Bazley's bounds for two anyons with statistics parameter 1/3 in a trap, with van der Waals repulsion

Two anyons in a plane gain the phase exp(iπα), α = 1/3, on exchange, and their wavefunction vanishes at contact. They have H = ½(p₁² + p₂² + r₁² + r₂²) + V in oscillator units, with V = 8/r⁶ at distance r. E is the lowest level with relative angular momentum α and an unexcited centre of mass.

Bounds are rounded outwards (lower ones down, upper ones up). Gaps come from the printed numbers.

Write the state as f(r) times the free r^(1/3) exp(−r²/4). On f, H = 7/3 + K + V, and means ⟨…⟩ have the weight r^(5/3) exp(−r²/2). Here Krᵏ = k rᵏ − k(k + 2/3) rᵏ⁻², so Kr² = −16/3 + 2r². ⟨Krᵏ⟩ = 0 gives ⟨r²⟩ = 8/3, ⟨r⁴⟩ = 112/9, ⟨r⁶⟩ = 2240/27, ⟨r⁸⟩ = 58240/81 and ⟨r¹⁰⟩ = 1863680/243.

K has eigenfunctions f₀ = 1 and f₁ = 1 − (3/8)r², at 0 and 2, and ⟨f₁²⟩ = ⟨1 − (3/4)r² + (9/64)r⁴⟩ = 1 − 2 + 7/4 = 3/4. If P projects on the first n, Schwarz's inequality gives Bazley's V ≥ P(PV⁻¹P)⁻¹P. K plus this smaller operator is an n × n matrix with all other levels untouched, so its levels are lower bounds. V⁻¹ = r⁶/8 needs
⟨f₀|r⁶|f₀⟩ = ⟨r⁶⟩ = 2240/27
⟨f₀|r⁶|f₁⟩ = ⟨r⁶ − (3/8)r⁸⟩ = 2240/27 − 7280/27 = −560/3
⟨f₁|r⁶|f₁⟩ = ⟨r⁶ − (3/4)r⁸ + (9/64)r¹⁰⟩ = 2240/27 − 14560/27 + 29120/27 = 5600/9.
Normalized, V⁻¹ ≈ [[10.37, −26.94], [−26.94, 103.7]], which is inverted before rounding.
n = 1 gives the level 8/(2240/27) ≈ 0.096 < 2, so E − 7/3 ≥ 0.096.
For n = 2, inverting and adding K gives [[0.2967, 0.0771], [0.0771, 2.0297]], with lowest eigenvalue 1.1632 − √(0.8665² + 0.0771²) ≈ 0.293 < 4, so E − 7/3 ≥ 0.293.

Against the weight's r^(5/3), ⟨r⁻⁶⟩ diverges, so first-order theory gives no upper bound. Here are the bounds on E − 7/3, with gaps relative to V's shift of this level, about 1.13.
n | lower | below the final upper bound
1 | 0.096 | 91%
2 | 0.293 | 74%
4 | 0.802 | 29%
8 | 1.092 | 3.2%
16 | 1.103 | 2.2%
32 | 1.1247 | 0.29%
Inner projections and Rayleigh–Ritz on 24 powers of r, odd ones included and the trial ones starting at r² (0.25 s), give 1.12780 ≤ E − 7/3 ≤ 1.12798. Altogether 3.46113 ≤ E ≤ 3.46132.